A strict-correlation bound on the ground state of three electrons hopping on 5 sites of a body-centred cubic lattice

A finite lattice model has three spin-polarized electrons, at most one per site. With coordinates in units of 1/√3, the sites are A (2,0,0), B (1,1,1), C (3,1,1), D (0,0,2), E (2,0,2). The screened pair energy 100 exp(−r/3)/r is rounded to w = 72, 59, 36, 28 at squared distances r² = 1, 4/3, 8/3, 11/3. A uniform field, adding 14 per unit of the first coordinate, gives the rounded site energies v = A 28, B 14, C 42, D 0, E 28. With n_i counting the particles on site i, the Hamiltonian is Ĥ = T + Σ v_i n_i + W, where W is the total repulsion and T hops with amplitude −t = −8 along the bonds AB, AC, BD, BE, CE. E₀ is its lowest eigenvalue.

Bounds are rounded outwards (lower ones down, upper ones up). Gaps come from the printed numbers.

The pair energies are
   B  C  D  E
A 72 72 36 59
B    59 72 72
C       28 72
D          59

Upper bounds. Without hopping, the best configuration (list of occupied sites) is ACD, with repulsion 72 + 36 + 28 = 136 and site energy 70, so E₀ ≤ 206. A trial vector from diagonalizing 10 states gives E₀ ≤ 195.37, with ⟨n⟩ = A 0.90, B 0.12, C 0.60, D 0.99, E 0.40 (rounding makes them total 3.01). Gaps are relative to the 10.63 that hopping gains.

Lower bounds. For any potential u, Ĥ = (T + Σ (v_i + u_i) n_i) + (W − Σ u_i n_i). The first part describes free fermions, and is at least the sum of its lowest filled levels, which are rounded down here. The second is classical, and is at least its minimum over the 10 configurations.
1. Take u = 0. The filled levels sum to −4.51 + 10.52 + 28.00 = 34.01. The classical minimum is 136, at ACD. So E₀ ≥ 170.01 (gap 239%).
2. Take u = −v, which leaves bare hopping. The filled levels sum to −17.09 − 5.30 + 0.00 = −22.39. The classical minimum is 136 + 70 = 206, at ACD. So E₀ ≥ 183.61 (gap 111%).
3. Take the mean field of the trial occupations, Σ_{j≠i} w_ij ⟨n_j⟩, rounded and shifted: u = (30, 119, 47, 0, 82). The filled levels sum to −0.49 + 55.15 + 88.17 = 142.83. The classical minimum is 203 − 248 = −45, at BCE. So E₀ ≥ 97.83 (gap 918%).
4. Maximize over u, which is Kohn–Sham theory with the strictly correlated functional, and round: u = (26, 49, 15, 0, 33). The filled levels sum to −1.04 + 42.26 + 57.45 = 98.67. The classical minimum is 203 − 108 = 95, at ABE (tied with ACD, ADE and BCD). So E₀ ≥ 193.67 (gap 16%).

Before u is rounded, mixtures of the free ground states and of the classical minima share one density, A 0.86, B 0.15, C 0.41, D 0.99, E 0.59 (uncertified). The determinant of the filled levels is itself a trial state, with energy at most 197.0. The gap of 1.70 has two sources: the trial vector lies 0.88 above step 4's sum of levels and 0.82 above its classical minimum. Eight of the vector's likeliest configurations are
configuration | repulsion W | Σu | W − Σu above its minimum | probability
ACD | 72 + 36 + 28 = 136 | 41 | 0 | 0.510
ADE | 36 + 59 + 59 = 154 | 59 | 0 | 0.367
BCD | 59 + 72 + 28 = 159 | 64 | 0 | 0.076
BDE | 72 + 72 + 59 = 203 | 82 | 26 | 0.020
ABD | 72 + 36 + 72 = 180 | 75 | 10 | 0.0099
CDE | 28 + 72 + 59 = 159 | 48 | 16 | 0.0067
ABE | 72 + 59 + 72 = 203 | 108 | 0 | 0.0050
ABC | 72 + 72 + 59 = 203 | 90 | 18 | 0.0048

Changing the hopping, with u optimized anew and each gap relative to that hopping's gain:
t | E₀ ≥, with u = 0 | E₀ ≥, best u | E₀ ≤ | gap
2 | 177.4 | 204.639 | 204.740 | 8.0%
5 | 174.6 | 199.70 | 200.55 | 16%
8 | 170.0 | 193.67 | 195.37 | 16%
15 | 155.3 | 178.28 | 181.41 | 13%
50 | 63.2 | 91.66 | 96.34 | 4.3%
200 | −354.4 | −319.16 | −313.88 | 1.0%